Ground state of a quantum tree with four Dirichlet ends

The wires are AB, AC, AD, DE, DG, EF, EH, FI, IJ, IK, KL, LM, LN, BO, BO, FO, KO of length 1. On each, the Hamiltonian is −d²/dx². At an end marked O, ψ = 0. At the vertices A to N, ψ is continuous and its outgoing slopes add up to zero. Bound the lowest level λ₁.

Bounds are rounded outwards (lower ones down, upper ones up), and the tabulated energies are rounded up. Gaps come from the printed bounds.

The total length is 17, and cutting AC, DG, EH, IJ, KL, LM or LN would isolate a part from O, so rearrangement onto an interval with one free end gives λ₁ ≥ π²/1156 ≥ 0.00853.

The torsion function w solves −w″ = 1. Its vertex values, named after the vertices, obey Σ(own − neighbour's)/ℓ = Σℓ/2, summed over a vertex's wires, of lengths ℓ:

6A − 2B − 2C − 2D = 3
−2A + 6B = 3
−2A + 2C = 1
−2A + 6D − 2E − 2G = 3
−2D + 6E − 2F − 2H = 3
−2E + 6F − 2I = 3
−2D + 2G = 1
−2E + 2H = 1
−2F + 6I − 2J − 2K = 3
−2I + 2J = 1
−2I + 6K − 2L = 3
−2K + 6L − 2M − 2N = 3
−2L + 2M = 1
−2L + 2N = 1

So (A, B, C, D, E, F, G, H, I, J, K, L, M, N) = (258, 107, 279, 325, 308, 207, 346, 329, 250, 271, 209, 314, 335, 335)/42.

wire | ℓ | w, with x from the first end | maximum | ∫w | ∫w²
AB | 1 | 43/7 − 65x/21 − x²/2 | 43/7 at A | 31/7 | 20.69
AC | 1 | 43/7 + x − x²/2 | 93/14 at C | 136/21 | 41.96
AD | 1 | 43/7 + 44x/21 − x²/2 | 325/42 at D | 295/42 | 49.55
DE | 1 | 325/42 + 2x/21 − x²/2 | 7.743 at x = 2/21 | 160/21 | 58.06
DG | 1 | 325/42 + x − x²/2 | 173/21 at G | 113/14 | 65.17
EF | 1 | 22/3 − 40x/21 − x²/2 | 22/3 at E | 87/14 | 39.10
EH | 1 | 22/3 + x − x²/2 | 47/6 at H | 23/3 | 58.80
FI | 1 | 69/14 + 32x/21 − x²/2 | 125/21 at I | 116/21 | 30.60
IJ | 1 | 125/21 + x − x²/2 | 271/42 at J | 44/7 | 39.53
IK | 1 | 125/21 − 10x/21 − x²/2 | 125/21 at I | 233/42 | 30.86
KL | 1 | 209/42 + 3x − x²/2 | 157/21 at L | 265/42 | 40.33
LM | 1 | 157/21 + x − x²/2 | 335/42 at M | 164/21 | 61.01
LN | 1 | 157/21 + x − x²/2 | 335/42 at N | 164/21 | 61.01
BO | 1 | 107/42 − 43x/21 − x²/2 | 107/42 at B | 19/14 | 2.38
BO | 1 | 107/42 − 43x/21 − x²/2 | 107/42 at B | 19/14 | 2.38
FO | 1 | 69/14 − 31x/7 − x²/2 | 69/14 at F | 107/42 | 8.52
KO | 1 | 209/42 − 94x/21 − x²/2 | 209/42 at K | 18/7 | 8.68

For a positive function, the least value of −w″/w is a lower bound (Barta), so λ₁ ≥ 1/max w ≥ 0.1213. As a trial state, w gives λ₁ ≤ ∫w/∫w² ≈ 94.62/618.6, at most 0.1530.

Grounding one more vertex (ψ = 0 there) gives a lowest level of at most λ₂. The new torsion function peaks at 227/30 for A, 149/19 for B, 7.747 for C, 80/11 for D, 97/14 for E, 19/3 for F, 7.552 for G, 7.374 for H, 27/4 for I, 7.451 for J, 7.435 for K, 7.726 for L, 363/46 for M and 363/46 for N. With F grounded it has A = 9/2, B = 2, C = 5, D = 5, E = 7/2, G = 11/2, H = 4, I = 8/3, J = 19/6, K = 10/3, L = 35/6, M = 19/3, N = 19/3 and peaks at M and at N, so Barta gives λ₂ ≥ 0.157.

With more digits, the energy of w is 94.6190/618.643 ≈ 0.152946, and its variance is 17/618.643 − 0.152946² ≈ 0.004087. Temple's bound is 0.152946 − 0.004087/(0.157 − 0.152946), which leaves nothing. Each further step solves −v″ = w and replaces w by v. The table gives its energy and variance, and Temple's bound both with λ₂ ≥ 0.157 and with λ₂ ≥ 0.212, which an exact count of levels proves.

step | upper | variance | lower, with 0.157 | with 0.212 | smaller gap/upper | time so far
1 | 0.1530 | 0.004087 | no bound | 0.0837 | 45% | <1 ms
2 | 0.151222 | 2.954×10⁻⁵ | 0.14610 | 0.15073 | 0.33% | 3 ms
3 | 0.1511687 | 1.981×10⁻⁶ | 0.150828 | 0.151136 | 0.022% | 5 ms
4 | 0.1511583 | 5.971×10⁻⁷ | 0.1510560 | 0.1511484 | 0.0065% | 8 ms